H in a harmonic well, m = 1: a two-sided bound from Temple's inequality, and the terms that raise the lower bound

An electron moves at distance r from a charge 1 fixed at the origin, and at distance ρ from the z axis. A harmonic trap centred on the origin has frequency 0.6 along z and 0 across. E is the lowest level with angular momentum 1 about the z axis. In atomic units
  H = −∇²/2 + V, with V = 9z²/50 − 1/r.
The task is to bound E from both sides, without a basis set. Proved bounds are rounded outwards at each step, starting from unrounded values. The window and the final percentages come from the printed energies, and a number after “at most” is rounded up.

The configurations are 0 ≤ ρ ≤ r, and V = −1/r + 9r²/50 − 9ρ²/50. The lowest state is unique and has no nodes beyond those that its symmetry forces, so it is χ times a function of r and ρ, where χ = x + iy. As ∇²χ = 0, ∇²(χf) = χΔf, where Δf = ∇²f + 2∇χ·∇f/χ. Then
  |∇r|² = 1, |∇ρ|² = 1, ∇r·∇ρ = ρ/r, Δr = 4/r, Δρ = 3/ρ.

Let E₁ be the next level among states of this form, or the start of their continuum if there is none. On these states (H − E)(H − E₁) ≥ 0, as no level lies between. For a trial state with mean ⟨H⟩ < E₁ and variance σ² = ⟨H²⟩ − ⟨H⟩², that gives
  ⟨H⟩ − σ²/(E₁ − ⟨H⟩) ≤ E ≤ ⟨H⟩ (Temple's inequality).
E₁ may be replaced by a proved lower bound that is still above ⟨H⟩, but not by a variational estimate, which is too high. So first bound E₁ from below.

Share the kinetic energy between K = −κ∇²/2 − 1/r and L = −η²∇²/2 + 9z²/50, with κ + η² = 1.
Take K first. This is hydrogen-like, with levels −1/(2κn²), and among all states with this symmetry there is one with n = 2 below those with n = 3. So its two lowest levels are at least K₀ = −1/(8κ) and K₁ = −1/(18κ).
Now take L. This is an oscillator with frequencies 0 across the axis and 0.6η along it. Motion across the axis is free, so the spectrum is continuous from its lowest point. So its two lowest levels are at least L₀ = 0.3η and L₁ = 0.3η.
By Weyl's inequality, E₁ is at least K₁ + L₀ and at least K₀ + L₁. Scan η from 0 to 0.95 in steps of 0.05. Some of the results, including the best, are:
  η | K₁ + L₀ | K₀ + L₁
  0 | −0.056 | −0.125
  0.3 | 0.028 | −0.048
  0.6 | 0.093 | −0.016
  0.9 | −0.023 | −0.388
  0.7 | 0.101 | −0.036
The best is η = 0.7, which proves E₁ ≥ 0.101.

Another way is to use 1/r ≤ 1/ρ, where ρ is the distance from the axis. The motions along and across the axis then separate. Across it, there is a two-dimensional hydrogen-like atom, with levels −1/(2n²), and with this angular momentum the lowest two have n = 3/2 and 5/2, and are −2/9 and −2/25. Along it, there is an oscillator of frequency 0.6, whose two lowest levels of this symmetry are 0.3 and 1.5. Exciting one or the other gives at least 0.220 or 1.277, which proves E₁ ≥ 0.220.

The better of these is E₁ ≥ 0.22. Now take ψ = χP exp(−S). For any function g,
  H(χg exp(−S)) = χ(Wg + ∇S·∇g − Δg/2) exp(−S), with W = V + ΔS/2 − |∇S|²/2.
The variance is the mean square of Hψ/ψ − ⟨H⟩, the deviation of the local energy. Each round shows how much of it lies in a few regions, but chooses its term by scanning a fixed list of 17 terms for P and 3 for S. A constant in a denominator is tried at two values, and the better is used. Terms are ranked by the lower bound that they give, or by ⟨H⟩ if they give none. The best term, one of the next four, the one with the lowest ⟨H⟩ and a few drawn at random are shortlisted and optimized more thoroughly, and the best of them is kept. A large variational calculation, which is no part of the proof, is done first to set the regions and the constants, to measure gains and to judge when to stop.
The tables below are only computed. Those of the shortlists use unrounded values, and leave out near-ties with the best. For each state that is kept, P is optimized again after S is rounded, and ⟨H⟩ and σ² are enclosed by quadrature with rigorous error bounds.

Start with S = r and P = 1. The local energy is
  W = 1/r − 0.5 + 0.18r² − 0.18ρ²,
so its mean and variance follow from those of its terms, which are shown rounded:
  term | mean | covariances with the terms so far
  1/r | 0.5000 | 0.08333
  r² | 7.500 | −1.250, 48.75
  ρ² | 6.000 | −1.000, 39.00, 36.00
Then ⟨H⟩ ≈ 0.27000 and σ² ≤ 0.213. As ⟨H⟩ is above 0.22, this gives no lower bound yet.

Round 1. Of four regions, which may overlap, those with the most variance are:
  region | probability | share of σ² | mean deviation there
  r < 1.5 | 18% | 15% | 0.23
  r > 6 | 1% | 15% | 1.0
  ρ < 1.5 | 28% | 22% | 0.22
With S = αr, some shortlisted terms for P have these values of ∇S·∇g − Δg/2:
  g = r²: 2αr − 5
  g = ρ²/(10 + r): −4/(10 + r) + 2αρ²/(r(10 + r)) + 4ρ²/(r(10 + r)²) − αρ²/(10 + r)² − ρ²/(10 + r)³
  g = ρ⁶/r⁴: −24ρ⁴/r⁴ + 22ρ⁶/r⁶ + 2αρ⁶/r⁵
  g = r: α − 2/r
With all the parameters optimized again for each shortlisted term:
  term | its coefficient | ⟨H⟩ | σ² | lower bound
  r² in P | −0.019 | 0.25314 | 0.159 | none
  ρ²/(10 + r) in P | 8.9 | 0.17210 | 0.0697 | −1.28
  ρ⁶/r⁴ in P | 0.32 | 0.14685 | 0.0741 | −0.867
  r² − ρ² in S | 0.25 | 0.11637 | 0.00109 | 0.1058
  r in P | 3.9 | 0.24500 | 0.133 | none
Keep r² − ρ² in S. Rounded, S = 0.5r + 0.25(r² − ρ²) and P = 1.
Then ⟨H⟩ ≈ 0.11657 and σ² ≤ 0.00112. Temple's correction is at most 0.00112/0.103 ≤ 0.0109, which proves 0.1056 ≤ E ≤ 0.1166.

Round 2. Of four regions, which may overlap, those with the most variance are:
  region | probability | share of σ² | mean deviation there
  r > 6 | 17% | 26% | 0.029
  ρ < 1.5 | 6% | 31% | −0.051
  ρ > 6 | 16% | 24% | 0.028
With S = αr + β(r² − ρ²), some shortlisted terms for P have these values of ∇S·∇g − Δg/2:
  g = ρ²/r: −4/r + 3ρ²/r³ + αρ²/r² − 2βρ²/r + 2βρ⁴/r³
  g = r: −2/r + α + 2βr − 2βρ²/r
  g = ρ²/(2 + r): −4/(2 + r) + 2αρ²/(r(2 + r)) + 4ρ²/(r(2 + r)²) − αρ²/(2 + r)² − 2βrρ²/(2 + r)² + 2βρ⁴/(r(2 + r)²) − ρ²/(2 + r)³
  g = r²: −5 + 2αr + 4βr² − 4βρ²
  g = ρ⁴: 4αρ⁴/r − 12ρ²
With all the parameters optimized again for each shortlisted term:
  term | its coefficient | ⟨H⟩ | σ² | lower bound
  ρ²/r in P | −0.081 | 0.113816 | 3.62×10⁻⁴ | 0.11041
  r in P | 0.26 | 0.113688 | 6.91×10⁻⁴ | 0.10719
  ρ²/(2 + r) in P | −0.11 | 0.114688 | 6.13×10⁻⁴ | 0.10886
  r² in P | −0.0090 | 0.115029 | 7.68×10⁻⁴ | 0.10772
  ρ⁴ in P | no gain (meaning under about 1% of what is left to gain)
Keep ρ²/r in P, although r in P gives a lower ⟨H⟩. Rounded, S = 0.44r + 0.265(r² − ρ²) and P = 1 − 0.08ρ²/r.
Then ⟨H⟩ ≈ 0.113772 and σ² ≤ 3.58×10⁻⁴. Temple's correction is at most 3.58×10⁻⁴/0.106 ≤ 0.00338, which proves 0.11039 ≤ E ≤ 0.11378.

Round 3. Of four regions, which may overlap, those with the most variance are:
  region | probability | share of σ² | mean deviation there
  r > 6 | 9% | 35% | 0.003
  ρ < 1.5 | 8% | 26% | −0.011
  ρ > 6 | 9% | 31% | 0.001
With S = αr + β(r² − ρ²), some shortlisted terms for P have these values of ∇S·∇g − Δg/2:
  g = ρ²/(10 + r): −4/(10 + r) + 2αρ²/(r(10 + r)) + 4ρ²/(r(10 + r)²) − αρ²/(10 + r)² − 2βrρ²/(10 + r)² + 2βρ⁴/(r(10 + r)²) − ρ²/(10 + r)³
  g = 1/(10 + r): 2/(r(10 + r)²) − α/(10 + r)² − 2βr/(10 + r)² + 2βρ²/(r(10 + r)²) − 1/(10 + r)³
  g = rρ²: −4r − 4ρ²/r + 3αρ² + 2βrρ² − 2βρ⁴/r
  g = ρ⁶/r⁴: −24ρ⁴/r⁴ + 22ρ⁶/r⁶ + 2αρ⁶/r⁵ − 8βρ⁶/r⁴ + 8βρ⁸/r⁶
With all the parameters optimized again for each shortlisted term:
  term | its coefficient | ⟨H⟩ | σ² | lower bound
  ρ²/(10 + r) in P | 0.050 | 0.114017 | 3.75×10⁻⁴ | 0.11047
  r² in S | 0.011 | 0.114265 | 3.22×10⁻⁴ | 0.11122
  1/(10 + r) in P | −6.1 | 0.113383 | 2.54×10⁻⁴ | 0.11100
  r in P | 0.27 | 0.113437 | 2.63×10⁻⁴ | 0.11097
  rρ² in P | 0.00014 | 0.113686 | 3.39×10⁻⁴ | 0.11050
  ρ⁶/r⁴ in P | 0.0048 | 0.115108 | 3.53×10⁻⁴ | 0.11174
Keep ρ⁶/r⁴ in P, although 1/(10 + r) in P gives a lower ⟨H⟩. Rounded, S = 0.41r + 0.266(r² − ρ²) and P = 1 − 0.11ρ²/r + 0.005ρ⁶/r⁴.
Then ⟨H⟩ ≈ 0.115345 and σ² ≤ 3.78×10⁻⁴. Temple's correction is at most 3.78×10⁻⁴/0.104 ≤ 0.00364, which proves 0.11170 ≤ E ≤ 0.11535.

Round 4. Of four regions, which may overlap, those with the most variance are:
  region | probability | share of σ² | mean deviation there
  r > 6 | 16% | 43% | 0.027
  ρ < 1.5 | 7% | 27% | −0.014
  ρ > 6 | 15% | 41% | 0.027
With S = αr + β(r² − ρ²), some shortlisted terms for P have these values of ∇S·∇g − Δg/2:
  g = ρ⁴/(10 + r)²: −12ρ²/(10 + r)² + 4αρ⁴/(r(10 + r)²) + 12ρ⁴/(r(10 + r)³) − 2αρ⁴/(10 + r)³ − 4βrρ⁴/(10 + r)³ + 4βρ⁶/(r(10 + r)³) − 3ρ⁴/(10 + r)⁴
  g = ρ²/(10 + r²): −4/(10 + r²) + 2αρ²/(r(10 + r²)) + 9ρ²/(10 + r²)² − 2αrρ²/(10 + r²)² − 4βr²ρ²/(10 + r²)² + 4βρ⁴/(10 + r²)² − 4r²ρ²/(10 + r²)³
With all the parameters optimized again for each shortlisted term:
  term | its coefficient | ⟨H⟩ | σ² | lower bound
  ρ⁴/(10 + r)² in P | no gain
  ρ²/(10 + r²) in P | −0.21 | 0.116094 | 4.16×10⁻⁴ | 0.11209
  ρ² in S | 0.014 | 0.113331 | 1.22×10⁻⁴ | 0.11219
  ρ²/(2 + r) in P | −0.088 | 0.113437 | 1.20×10⁻⁴ | 0.11231
Keep ρ²/(2 + r) in P, although ρ² in S gives a lower ⟨H⟩. Rounded, S = 0.41r + 0.262(r² − ρ²) and P = 1 − 0.066ρ²/r + 0.006ρ⁶/r⁴ − 0.086ρ²/(2 + r).
Then ⟨H⟩ ≈ 0.113345 and σ² ≤ 1.12×10⁻⁴. Temple's correction is at most 1.12×10⁻⁴/0.106 ≤ 0.00106, which proves 0.11228 ≤ E ≤ 0.11335.
In one more round, the best term closes less than a fifth of the gap from the last table's best bound to the large calculation's E, so stop here.

The window is 0.0011 wide, at most 0.58% of the binding energy below the continuum for this symmetry at 0.3. The large variational calculation gives E ≈ 0.11321 and E₁ ≤ 0.229 (computed). So 87% of the window lies below E, and a better bound on E₁ could cut Temple's correction by at most 8%.